H₅⁴⁺ as a twisted bow tie: a lower bound from the local energy of a combination of Slater functions

An electron moves around these fixed nuclei, with positions (x, y, z) in bohr:
  1: charge 1 at (0, 0, 0)
  2: charge 1 at (0.4, 0, 0.87)
  3: charge 1 at (−0.4, 0, 0.87)
  4: charge 1 at (0, 0.4, −0.87)
  5: charge 1 at (0, −0.4, −0.87)
E is the ground-state energy. In atomic units, without the constant repulsion between the nuclei, H = −∇²/2 + V, where V is the sum over the nuclei of −(charge)/(distance from the nucleus). Write Δ for ∇².
A variational calculation with many Gaussians gives E ≈ −4.2584 (computed). The task is to prove a lower bound without a basis set.

Terms that are alike share a coefficient, and are written as sums:
  Σ is over all the nuclei
  Σ_A is over nucleus 1
  Σ_B is over nuclei 2, 3, 4 and 5
  Σ_K is over the pairs (2, 3) and (4, 5), 0.80 apart
  Σ_L is over the pairs (1, 2), (1, 3), (1, 4) and (1, 5), 0.96 apart
  Σ_T is over the triples (1, 2, 3) and (1, 4, 5)
Inside a sum, a, b and d are the electron's distances from the first, second and third nucleus. So |∇a| = 1 and Δa = 2/a, and c = ∇a·∇b is the cosine of the angle between the directions to the two nuclei. Also r² = x² + y² + z².

For a positive function P, which may have cusps but no kink across a surface, the local energy of φ = P is
  W = Hφ/φ = V − ΔP/(2P).
For any state ψ, integration by parts gives ⟨ψ|H − W|ψ⟩ = ∫|∇ψ − ψ∇φ/φ|²/2 ≥ 0, so E ≥ inf W (Barta's inequality). If P is a linear combination of fixed functions, W ≥ a given bound is one linear constraint on the coefficients for each point, so the best bound comes from linear programs, and needs no integrals. Only a few constraints are active. Adding a multiple of f to P changes W at the rate ((V − W)f − Δf/2)/P. The sum of these rates, weighted by the active constraints' Lagrange multipliers, is the rate at which the best bound starts to change, so it gives the coefficient's sign. The exception is an f that outgrows P far away, as a negative coefficient would then make P negative. Limits are for ε → 0⁺. Where W diverges, the constraint is that its leading coefficient is not negative, and the rates are those of that coefficient. The rates use the printed coefficients. Multipliers and optimized values are only computed. The multipliers add up to 1, apart from those where W diverges, and negligible ones are left out. “Proved” means that P > 0 and W ≥ the bound were verified for all configurations by interval arithmetic on boxes, with 1/r as a coordinate far away, and with each pole bounded through its coefficient. Proved bounds are rounded down, and the gaps and their percentages come from the bounds and E as printed.

Far away, W tends to −k²/2 if P falls off as exp(−kr), so the bound can only approach E if k ≤ √(−2E) ≈ 2.92. Start with equal orbitals on all the nuclei, P = Σ(exp(−2.6a)). At a nucleus, W has a pole with coefficient 2.6/P minus the charge. For one nucleus of each kind:
  nucleus 1: P ≈ 1.332, coefficient 0.952
  nucleus 2: P ≈ 1.225, coefficient 1.122
No pole is negative, and E ≥ −5.72 is proved, which leaves a gap of 1.5 to the computed E. W is lowest at (0, 0, −0.5), 0.50 from nucleus 1, which is constraint (1).

Each new term comes from a scan of simple ones, with exponents and constants sized from the variational calculation. Every candidate in turn is added, with all the coefficients roughly optimized, and is set aside if that fails or makes them very large. One of the rest is picked by how close its bound comes to the computed E, with a penalty for a long formula. The other candidates shown are sampled afterwards, favouring those that gain, but leaving out any that beat it or nearly tie. Pairs of the candidates shown are tried too, though some may be skipped. A pair is kept only if it looks clearly better than those tried that include the term picked and have no tiny coefficient. The search also tries dropping a term that it added earlier. These tries are reported only when they are adopted.

Round 1. About 70 candidates are tried for a term βf, including these:
  f = Σ_K(exp(−1.3a − 1.3b)/(a + b)), Δf = Σ_K((−2.6/(a(a + b)) − 2.6/(b(a + b)) + 3.38(1 + c)/(a + b) − 2/(a(a + b)²) − 2/(b(a + b)²) + 5.2(1 + c)/(a + b)² + 4(1 + c)/(a + b)³) exp(−1.3a − 1.3b)).
  f = Σ_L(exp(−1.3a − 1.3b)), Δf = Σ_L((−2.6/a − 2.6/b + 3.38(1 + c)) exp(−1.3a − 1.3b)).
  f = z² exp(−2.6√(0.5 + r²))/(0.5 + r²), Δf = (2/(0.5 + r²) − 18.2z²/((0.5 + r²)√(0.5 + r²)) − 14z²/(0.5 + r²)² + 6.76r²z²/(0.5 + r²)² + 13r²z²/((0.5 + r²)²√(0.5 + r²)) + 8r²z²/(0.5 + r²)³) exp(−2.6√(0.5 + r²)).
  f = Σ_A(a² exp(−2.6a)), Δf = Σ_A((6 − 15.6a + 6.76a²) exp(−2.6a)). It outgrows P far away, so β ≥ 0.
  f = Σ_K(ab exp(−1.3a − 1.3b)), Δf = Σ_K((2a/b + 2b/a − 2.6a(2 + c) − 2.6b(2 + c) + 2c + 3.38ab(1 + c)) exp(−1.3a − 1.3b)). It outgrows P far away, so β ≥ 0.
With all the coefficients optimized again:
  f | rate at (1) | best β | bound
  Σ_K(exp(−1.3a − 1.3b)/(a + b)) | 0.36 | 0.28 | −5.69
  Σ_L(exp(−1.3a − 1.3b)) | 1.7 | 2.2 | −4.77
  z² exp(−2.6√(0.5 + r²))/(0.5 + r²) | 0.39 | 0.63 | −5.47
  Σ_A(a² exp(−2.6a)) | −0.096 | no gain (meaning under about 1% of what is left to gain)
  Σ_K(ab exp(−1.3a − 1.3b)) | −0.062 | no gain
Keep Σ_L(exp(−1.3a − 1.3b)), so that P = Σ(exp(−2.6a)) + β Σ_L(exp(−1.3a − 1.3b)).
With β = 2.2, E ≥ −4.78 is proved, which leaves a gap of 0.52.
At the optimum, the active constraints are:
  (1) (0, 0, 0.9), 0.40 from nuclei 2 and 3: multiplier 0.61
  (2) (0.8, 0, −0.2), 0.82 from nucleus 1: multiplier 0.39

Round 2. About 70 candidates are tried for a term γf, including these:
  f = Σ_B(a exp(−2.6a)), Δf = Σ_B((2/a − 10.4 + 6.76a) exp(−2.6a)). It outgrows P far away, so γ ≥ 0.
  f = Σ_K(exp(−0.52a − 2.08b) + exp(−2.08a − 0.52b)), Δf = Σ_K((−1.04/a − 4.16/b + 0.2704(17 + 8c)) exp(−0.52a − 2.08b) + (−4.16/a − 1.04/b + 0.2704(17 + 8c)) exp(−2.08a − 0.52b)).
  f = Σ_L(exp(−2.6a)/(1 + b)), Δf = Σ_L((−5.2/(a(1 + b)) + 6.76/(1 + b) − 2/(b(1 + b)²) + 5.2c/(1 + b)² + 2/(1 + b)³) exp(−2.6a)).
  f = Σ_A(a² exp(−2.6a)). It outgrows P far away, so γ ≥ 0.
With all the coefficients optimized again:
  f | rates at (1), (2) | weighted sum | best γ | bound
  Σ_B(a exp(−2.6a)) | 0.091, 0.14 | 0.11 | 1.1 | −4.70
  Σ_K(exp(−0.52a − 2.08b) + exp(−2.08a − 0.52b)) | 1.1, −0.12 | 0.62 | 7.4 | −4.61
  Σ_L(exp(−2.6a)/(1 + b)) | −0.29, −0.12 | −0.22 | −0.71 | −4.65
  Σ_A(a² exp(−2.6a)) | −0.038, 0.17 | 0.043 | no gain
Keep Σ_K(exp(−0.52a − 2.08b) + exp(−2.08a − 0.52b)), so that P = Σ(exp(−2.6a)) + β Σ_L(exp(−1.3a − 1.3b)) + γ Σ_K(exp(−0.52a − 2.08b) + exp(−2.08a − 0.52b)).
With γ = 7 and β = 60, E ≥ −4.62 is proved, which leaves a gap of 0.36.
At the optimum, the active constraints are:
  (1) (0, 0.9, 0.1), 0.91 from nucleus 1: multiplier 0.9
  (2) (0.4, 0, 1.1), 0.23 from nucleus 2: multiplier 0.1

Round 3. So far k = 2.6. Try other values in P = Σ(exp(−ka)) + β Σ_L(exp(−0.5ka − 0.5kb)) + γ Σ_K(exp(−0.8ka − 0.2kb) + exp(−0.2ka − 0.8kb)), optimizing the coefficients for each:
  k = 2.1: −4.64
  k = 2.3: −4.47
  k = 2.5: −4.53
  k = 2.6: −4.61
  k = 2.7: −4.72
  k = 2.9: −5.03
Keep k = 2.3, so that P = Σ(exp(−2.3a)) + β Σ_L(exp(−1.15a − 1.15b)) + γ Σ_K(exp(−0.46a − 1.84b) + exp(−1.84a − 0.46b)).
With γ = 3 and β = 13.8, E ≥ −4.47 is proved, which leaves a gap of 0.21.
At the optimum, the active constraints are:
  (1) (0, 0.5, 0.1), 0.51 from nucleus 1: multiplier 0.82
  (2) (0, 0, −0.9), 0.40 from nuclei 4 and 5: multiplier 0.16
  (3) (0.42, 0, 0.9), 0.036 from nucleus 2: multiplier 0.02

Round 4. About 70 candidates are tried for a term δf, including these:
  f = Σ_A(a² exp(−4a)), Δf = Σ_A((6 − 24a + 16a²) exp(−4a)).
  f = Σ_T((a + b + d) exp(−0.77a − 0.77b − 0.77d)).
  f = Σ_K((a − b) exp(−2.3a) + (b − a) exp(−2.3b)), Δf = Σ_K((2/a − 4.6(a − b)/a − 2/b + 4.6(c − 1) + 5.29(a − b)) exp(−2.3a) + (−2/a + 2/b − 4.6(b − a)/b + 4.6(c − 1) + 5.29(b − a)) exp(−2.3b)).
  f = exp(−2.3√(0.5 + r²)), Δf = (5.29r²/(0.5 + r²) + 2.3r²/((0.5 + r²)√(0.5 + r²)) − 6.9/√(0.5 + r²)) exp(−2.3√(0.5 + r²)).
  f = Σ_A(a² exp(−2.3a)), Δf = Σ_A((6 − 13.8a + 5.29a²) exp(−2.3a)). It outgrows P far away, so δ ≥ 0.
With all the coefficients optimized again:
  f | rates at (1), (2), (3) | weighted sum | best δ | bound
  Σ_A(a² exp(−4a)) | 0.0086, −0.0023, −0.044 | 0.0058 | 6.9 | −4.433
  Σ_T((a + b + d) exp(−0.77a − 0.77b − 0.77d)) | 0.012, −0.094, −1.1 | −0.027 | −0.34 | −4.463
  Σ_K((a − b) exp(−2.3a) + (b − a) exp(−2.3b)) | 0.021, 0.34, −4.4 | −0.016 | no gain
  exp(−2.3√(0.5 + r²)) | 0.017, −0.013, −0.15 | 0.0089 | 8.7 | −4.410
  Σ_A(a² exp(−2.3a)) | −0.014, −0.013, −0.23 | −0.018 | no gain
Keep exp(−2.3√(0.5 + r²)), so that P = Σ(exp(−2.3a)) + β Σ_L(exp(−1.15a − 1.15b)) + γ Σ_K(exp(−0.46a − 1.84b) + exp(−1.84a − 0.46b)) + δ exp(−2.3√(0.5 + r²)).
With δ = 8.7, γ = 5 and β = 15.4, E ≥ −4.411 is proved, which leaves a gap of 0.15.
At the optimum, the active constraints are:
  (1) (0, 0.5, 0.1), 0.51 from nucleus 1: multiplier 0.54
  (2) (0.2, 0, −0.7), 0.48 from nuclei 4 and 5: multiplier 0.43
  (3) (0, 0.46, −0.87), 0.060 from nucleus 4: multiplier 0.03
  (4) (ε, 0, 0), on nucleus 1: the coefficient of 1/ε in W, multiplier 0.33

Round 5. About 70 candidates are tried for a term ηf, including these:
  f = Σ_K(exp(−2.3b)/(1 + a) + exp(−2.3a)/(1 + b)), Δf = Σ_K((−4.6/(a(1 + b)) + 5.29/(1 + b) − 2/(b(1 + b)²) + 4.6c/(1 + b)² + 2/(1 + b)³) exp(−2.3a) + (−4.6/(b(1 + a)) + 5.29/(1 + a) − 2/(a(1 + a)²) + 4.6c/(1 + a)² + 2/(1 + a)³) exp(−2.3b)).
  f = Σ_K((a + b) exp(−1.15a − 1.15b)), Δf = Σ_K((2/a − 2.3(a + b)/a + 2/b − 2.3(a + b)/b − 4.6(1 + c) + 2.645(1 + c)(a + b)) exp(−1.15a − 1.15b)). It outgrows P far away, so η ≥ 0.
  f = Σ_A(exp(−4a)), Δf = Σ_A((16 − 8/a) exp(−4a)).
  f = Σ_K(ab exp(−2a − 2b)), Δf = Σ_K((2a/b + 2b/a − 8a − 8b + 2c + 8ab − 4ac − 4bc + 8abc) exp(−2a − 2b)).
  f = Σ_L((b² − a²) exp(−10b)), Δf = Σ_L((20a²/b − 60b − 100a² + 40ac + 100b²) exp(−10b)).
With all the coefficients optimized again:
  f | rates at (1), (2), (3), (4) | weighted sum | best η | bound
  Σ_K(exp(−2.3b)/(1 + a) + exp(−2.3a)/(1 + b)) | −0.029, 0.036, 0.63, −0.0087 | 0.016 | 7.7 | −4.392
  Σ_K((a + b) exp(−1.15a − 1.15b)) | −0.012, −0.040, −0.35, −0.016 | −0.039 | no gain
  Σ_A(exp(−4a)) | −0.014, −0.018, −0.028, 0.12 | 0.023 | 0.50 | −4.404
  Σ_K(ab exp(−2a − 2b)) | −0.00078, 0.0026, −0.13, −0.0015 | −0.0037 | −17 | −4.401
  Σ_L((b² − a²) exp(−10b)) | −0.00015, 0.025, −4.3, −0.0000099 | −0.12 | −0.095 | −4.408
Keep Σ_K(exp(−2.3b)/(1 + a) + exp(−2.3a)/(1 + b)), so that P = Σ(exp(−2.3a)) + β Σ_L(exp(−1.15a − 1.15b)) + γ Σ_K(exp(−0.46a − 1.84b) + exp(−1.84a − 0.46b)) + δ exp(−2.3√(0.5 + r²)) + η Σ_K(exp(−2.3b)/(1 + a) + exp(−2.3a)/(1 + b)).
With η = 8, δ = 20, γ = 6.5 and β = 40, E ≥ −4.394 is proved, which leaves a gap of 0.14.
At the optimum, the active constraints are:
  (1) (0, 0.4, 0.7), 0.59 from nuclei 2 and 3: multiplier 0.9
  (2) (0, 0.59, −0.84), 0.19 from nucleus 4: multiplier 0.1
  (3) (ε, 0, 0), on nucleus 1: the coefficient of 1/ε in W, multiplier 0.2

Round 6. About 70 candidates are tried for a term ζf, including these:
  f = Σ_K(ab exp(−2a − 2b)).
  f = Σ_L(exp(−2.3b)/(2 + a)), Δf = Σ_L((−4.6/(b(2 + a)) + 5.29/(2 + a) − 2/(a(2 + a)²) + 4.6c/(2 + a)² + 2/(2 + a)³) exp(−2.3b)).
  f = Σ_L(exp(−5a − 5b)), Δf = Σ_L((−10/a − 10/b + 50 + 50c) exp(−5a − 5b)).
  f = Σ_A(a² exp(−4a)).
  f = Σ_B(a exp(−10a)), Δf = Σ_B((2/a − 40 + 100a) exp(−10a)).
  f = Σ_B(a³ exp(−2.3a)), Δf = Σ_B((12a − 18.4a² + 5.29a³) exp(−2.3a)). It outgrows P far away, so ζ ≥ 0.
The rates are left out, because not all their weighted sums are reliable.
With all the coefficients optimized again:
  f | best ζ | bound
  Σ_K(ab exp(−2a − 2b)) | 26 | −4.373
  Σ_L(exp(−2.3b)/(2 + a)) | no gain
  Σ_L(exp(−5a − 5b)) | −22 | −4.384
  Σ_A(a² exp(−4a)) | 13 | −4.383
  Σ_B(a exp(−10a)) | 1.6 | −4.390
  Σ_B(a³ exp(−2.3a)) | no gain
Keep Σ_K(ab exp(−2a − 2b)), so that P = Σ(exp(−2.3a)) + β Σ_L(exp(−1.15a − 1.15b)) + γ Σ_K(exp(−0.46a − 1.84b) + exp(−1.84a − 0.46b)) + δ exp(−2.3√(0.5 + r²)) + η Σ_K(exp(−2.3b)/(1 + a) + exp(−2.3a)/(1 + b)) + ζ Σ_K(ab exp(−2a − 2b)).
With ζ = 30, η = 15, δ = 11.6, γ = −7.3 and β = 14, E ≥ −4.377 is proved, which leaves a gap of 0.12.
At the optimum, the active constraints are:
  (1) (0, 0.5, 0.5), 0.71 from nucleus 1: multiplier 0.49
  (2) (0.17, 0.48, −0.71), 0.25 from nucleus 4: multiplier 0.28
  (3) (0.6, 0, −0.2), 0.63 from nucleus 1: multiplier 0.23
  (4) (ε, 0, 0), on nucleus 1: the coefficient of 1/ε in W, multiplier 0.089

Round 7. About 60 candidates are tried for a term κf, including these:
  f = Σ_A(a² exp(−4a)).
  f = Σ_B(exp(−2.3a)), Δf = Σ_B((5.29 − 4.6/a) exp(−2.3a)).
  f = Σ_K((a − b)² exp(−1.15a − 1.15b)), Δf = Σ_K((4(a − b)/a − 2.3(a − b)²/a − 4(a − b)/b − 2.3(a − b)²/b + 4(1 − c) + 2.645(1 + c)(a − b)²) exp(−1.15a − 1.15b)).
  f = Σ_B(a exp(−10a)).
  f = Σ_L(b² exp(−2.3a)), Δf = Σ_L((6 − 4.6b²/a + 5.29b² − 9.2bc) exp(−2.3a)). It outgrows P far away, so κ ≥ 0.
With all the coefficients optimized again:
  f | best κ | bound
  Σ_A(a² exp(−4a)) | 5.9 | −4.353
  Σ_B(exp(−2.3a)) | 1.3 | −4.369
  Σ_K((a − b)² exp(−1.15a − 1.15b)) | 0.82 | −4.370
  Σ_B(a exp(−10a)) | no gain
  Σ_L(b² exp(−2.3a)) | no gain
Keep Σ_A(a² exp(−4a)), so that P = Σ(exp(−2.3a)) + β Σ_L(exp(−1.15a − 1.15b)) + γ Σ_K(exp(−0.46a − 1.84b) + exp(−1.84a − 0.46b)) + δ exp(−2.3√(0.5 + r²)) + η Σ_K(exp(−2.3b)/(1 + a) + exp(−2.3a)/(1 + b)) + ζ Σ_K(ab exp(−2a − 2b)) + κ Σ_A(a² exp(−4a)).
With κ = 6, ζ = 20, η = 9.4, δ = 3.7, γ = −5 and β = 9.9, E ≥ −4.355 is proved, which leaves a gap of 0.097.

So far, P = Σ(exp(−2.3a)) + 9.9 Σ_L(exp(−1.15a − 1.15b)) − 5 Σ_K(exp(−0.46a − 1.84b) + exp(−1.84a − 0.46b)) + 3.7 exp(−2.3√(0.5 + r²)) + 9.4 Σ_K(exp(−2.3b)/(1 + a) + exp(−2.3a)/(1 + b)) + 20 Σ_K(ab exp(−2a − 2b)) + 6 Σ_A(a² exp(−4a))
gives E ≥ −4.355. The gap is 2.3% of the binding energy, −E.

The search went further. Those steps are left out, as each gained little or was not proved, but they did lead to a better bound. The best one proved is E ≥ −4.343, which leaves a gap of 0.085, and comes from
  P = Σ(exp(−2.3a)) + 10.1 Σ_L(exp(−1.15a − 1.15b)) − 4.8 Σ_K(exp(−0.46a − 1.84b) + exp(−1.84a − 0.46b)) + 8.5 Σ_K(exp(−2.3b)/(1 + a) + exp(−2.3a)/(1 + b)) + 17 Σ_K(ab exp(−2a − 2b)) + 9 Σ_A(a² exp(−4a)) − 6 Σ_L(exp(−5a − 5b)).